Magnetization steps of spins 1 on a tube of 4 stacked triangles

All 12 sites have spin s = 1. H = Σ J Sᵢ·Sⱼ over 21 bonds:
J = 1 on 1–2, 1–3, 1–4, 2–3, 2–5, 3–6, 4–5, 4–6, 4–7, 5–6, 5–8, 6–9, 7–8, 7–9, 7–10, 8–9, 8–11, 9–12, 10–11, 10–12, 11–12
Bound the lowest energy E(S) of each total spin. With M the total Sᶻ, which M are provably the ground state's in H − hM?

Bounds on E(S) are rounded outwards (lower ones down, upper ones up), and the largest ε is rounded up. Gaps, steps and percentages come from the printed numbers.

The polarized state has E(12) = 21×1 = 21. A magnon Σ uᵢS⁻ᵢ lowers this by ε if εuᵢ = Σⱼ J sⱼ(uᵢ − uⱼ). Here Σⱼ J sⱼ is 3 on {1,2,3,10,11,12} and 4 on {4…9}, which leads to ε(ε − 2)(ε − 3)²(ε − 5)²(ε² − 4ε + 2)(ε² − 10ε + 23)² = 0. The largest ε is the top root of ε² − 10ε + 23, just under 6.4143 (2-fold). With each spin split into 2s spins 1/2, magnons are bosons whose hard cores and SᶻSᶻ repulsion (J > 0) only raise the energy, so E(12 − k) ≥ 21 − 6.4143k, and ε is the saturation field.

For S = 9, split H − 5M into solvable pieces, whose minima add up to a lower bound. S(A) sums the spins on the sites A, and a ⊗ b → c gives the sizes of two spins and of their sum. M′ is a piece's own M:
  0.5 S₁·S₄ − M′ is least at 1 ⊗ 1 → 1: 0.5×(−1) − 1×1 = −1.5; likewise S₂·S₅, S₃·S₆, S₇·S₁₀, S₈·S₁₁ and S₉·S₁₂
  0.5 S₄·S(1,7) − M′ is least at 1 ⊗ 2 → 1: 0.5×(−3) − 1×1 = −2.5; likewise S₅·S(2,8), S₆·S(3,9), S₇·S(4,10), S₈·S(5,11) and S₉·S(6,12)
  0.5 S(1,2,3)² − 3M′ is least at spin 2: 0.5×6 − 3×2 = −3; likewise S(10,11,12)²
  0.5 S(4,5,6)² − 2M′ is least at spin 1: 0.5×2 − 2×1 = −1; likewise S(7,8,9)²
Bonds in several pieces get their full J: 2×0.5 = 1 on 1–4, 4–7 (and bonds equivalent by symmetry). The pieces' fields total 3 + 2×1 = 5 on 1, 2, 3, 10, 11, 12; 2 + 3×1 = 5 on 4…9. Subtract the squares' s(s+1) terms, 12. The sum is −6×1.5 − 6×2.5 − 2×3 − 2×1 − 12 = −44, so at M = S, E(S) ≥ −44 + 5S.

A moment bound minimizes ⟨H⟩ requiring only ⟨O†O⟩ ≥ 0 for spin polynomials O of a given degree (at degree 3, scalars and vectors on connected sites), and that S² acts as S(S+1) in the moments used. From degree 2 it also uses two facts about a sector's lowest state: ⟨[H, Sᵢ·Sⱼ×Sₖ]⟩ = 0, and ⟨[O, [H, O]]⟩ ≥ 0 for O = Σ c Sᵢ·Sⱼ. At S = 9 the sizes are 10 (<0.1 s), 232 (0.3 s) and 1230 (3 s) moments. Certified bounds on E(S), with the pieces retuned for each S:
S | multiplets | magnons ≥ | pieces ≥ | degree 1 ≥ | degree 2 ≥ | degree 3 ≥ | trial ≤
11 | 11 | 14.585 | 14.000 | 2.047 | 14.260 | 14.583 | 14.586
10 | 66 | 8.171 | 7.000 | −3.368 | 8.231 | 8.606 | 8.802
9 | 274 | 1.757 | 1.000 | −8.260 | 2.845 | 3.276 | 3.519
8 | 869 | −4.658 | −4.000 | −12.641 | −1.937 | −1.476 | −1.053
7 | 2211 | −11.072 | −9.000 | −16.520 | −6.152 | −5.685 | −5.183
6 | 4642 | −17.486 | −14.000 | −19.903 | −9.825 | −9.370 | −8.880
5 | 8162 | −23.901 | −17.000 | −22.796 | −12.974 | −12.534 | −11.973
4 | 12,078 | −30.315 | −20.000 | −25.201 | −15.603 | −15.177 | −14.625
3 | 14,938 | −36.729 | −22.500 | −27.123 | −17.713 | −17.293 | −16.788
2 | 15,026 | −43.143 | −24.000 | −28.562 | −19.303 | −18.871 | −18.435
1 | 11,298 | −49.558 | −25.500 | −29.521 | −20.361 | −19.889 | −19.570
0 | 4213 | −55.972 | −27.000 | −30.001 | −20.869 | −20.317 | −20.161

Relative to the spectrum's width, about 21 + 20.161 = 41.161, the worst gaps to the trial energies are 87% for magnons (at S = 0), 17% for pieces (at S = 0), 30% for degree 1 (at S = 11), 2.4% for degree 2 (at S = 5) and 1.4% for degree 3 (at S = 5).

M = S is lowest wherever its trial energy − hS is below the lower bound − hS′ of every other spin S′. That proves these steps below saturation:
  M = 0 between h = 0 and −19.889 + 20.161 = 0.272
  M = 9 between h = 3.519 + 1.476 = 4.995 and 8.606 − 3.519 = 5.087
  M = 10 between h = 8.802 − 3.276 = 5.526 and 14.585 − 8.802 = 5.783
  M = 11 between h = 14.586 − 8.606 = 5.98 and 21 − 14.586 = 6.414
The widest of these, at 11/12 of the full M, spans 6.8% of the saturation field. The table leaves M = 1, 2, 3, 4, 5, 6, 7 and 8 undecided.